Temple and Schur bounds for Ni₅ as a square pyramid

All 5 sites are Ni²⁺ (s = 1). H = Σ J Sᵢ·Sⱼ over 8 bonds (model values, cm⁻¹):
J = 25 on 3–4
J = 20 on 1–2, 1–4, 2–3
J = 5 on 2–5, 4–5
J = 4 on 1–5, 3–5
Bound E(S), the lowest energy of total spin S, and find the ground state's spin.

Bounds are rounded outwards (lower ones down, upper ones up), and the squared elements w and the terms of Schur's sum are rounded up. Errors and differences come from the printed numbers.

With S(…) summing spins, H is H₀ = 20 S(1,3)·S(2,4) + 4 S(1,2,3,4)·S₅ plus V = S₂·S₅ + 5 S₃·S₄ + S₄·S₅. If S(1,3), S(2,4) and S(1,2,3,4) have spins a, b and c, H₀ has Kambe's levels ε = −10 a(a+1) − 10 b(b+1) + 8 c(c+1) + 2 S(S+1) − 4. Piece by piece,
  S₅·S(2,4) ≥ −1×(2 + 1) = −3
  5 S₃·S₄ ≥ −5×1×(1 + 1) = −10
So V ≥ −3 − 10 = −13.

By Weyl, a sector's nth level is at least its nth ε − 13; ρ is this bound for n = 2. Its first Kambe state has ⟨H⟩ = η ≥ E, where each bond of V adds J × projection factors × the dot product of the groups it joins. V's squared elements w to other states follow from 6j symbols, and only nonzero ones are listed. Temple gives E ≥ η − Σw/(ρ − η) if η < ρ. The Schur complement gives E ≥ L if L < ρ and Σ w/(ε − 13 − L) ≤ η − L.

S = 1, 15 multiplets: (a, b, c) = (2, 2, 0) at ε = −120, (2, 2, 1) at −104, (2, 2, 2) at −72, (1, 2, 1) at −64, …
  η = −120 + 0 + 5×(1/2)×(1/2)×(−6) + 0 = −127.5, and ρ = −117.
  To (2, 2, 1) at −104: w = (1 + 1)²×1 = 4
  To (1, 1, 0) at −40: w = 5²×5/12 < 10.42
  Temple: E ≥ −127.5 − 14.42/10.5 ≥ −128.874.
  Schur: L = −128.003 works, as 4/11.003 + 10.42/75.003 ≤ 0.3636 + 0.139 = 0.5026 ≤ 0.503.

S = 0, 6 multiplets: (a, b, c) = (2, 2, 1) at ε = −108, (1, 2, 1) at −68, (2, 1, 1) at −68, (1, 1, 1) at −28, …
  η = −108 + 1×(1/4)×(−2) + 5×(1/2)×(1/2)×(−5) + 1×(1/4)×(−2) = −115.25, and ρ = −81.
  To (1, 2, 1) at −68: w = 5²×3/16 = 4.6875
  To (2, 1, 1) at −68: w = (2×1 + 5 − 2×1)²×3/16 = 4.6875
  To (1, 1, 1) at −28: w = 5²×5/16 = 7.8125
  Temple: E ≥ −115.25 − 17.1875/34.25 ≥ −115.752.
  Schur: L = −115.626 works, as 4.6875/34.626 + 4.6875/34.626 + 7.8125/74.626 ≤ 0.1354 + 0.1354 + 0.1047 = 0.3755 ≤ 0.376.

Diagonalization certifies −127.86015 ≤ E(1) ≤ −127.86014. Errors from that upper end, relative to η − E ≈ −127.5 + 127.86014 = 0.36014, with Schur and Ritz keeping the lowest Kambe states exactly:
  Weyl: ≥ −133 (1427%)
  Temple: ≥ −128.874 (282%)
  1 state: ≥ −128.003 (40%), ≤ −127.5 (100%)
  2 states: ≥ −127.877 (4.7%), ≤ −127.735 (35%)
  3 states: ≥ −127.877 (4.7%), ≤ −127.735 (35%)
  5 states: ≥ −127.877 (4.7%), ≤ −127.738 (34%)
  9 states: ≥ −127.86019 (0.014%), ≤ −127.85976 (0.11%)
Second-order perturbation theory, −127.5 − 4/16 − 10.42/80 ≈ −127.880, is too low by 5.5% of η − E.

For other spins Weyl gives E(2) ≥ −109 from (2, 2, 1), E(3) ≥ −65 from (2, 2, 2), E(4) ≥ −1 from (2, 2, 3), and no less for the rest. So S = 1 is lowest, by between −115.626 + 127.86014 = 12.23414 and −115.25 + 127.86015 = 12.61015 cm⁻¹.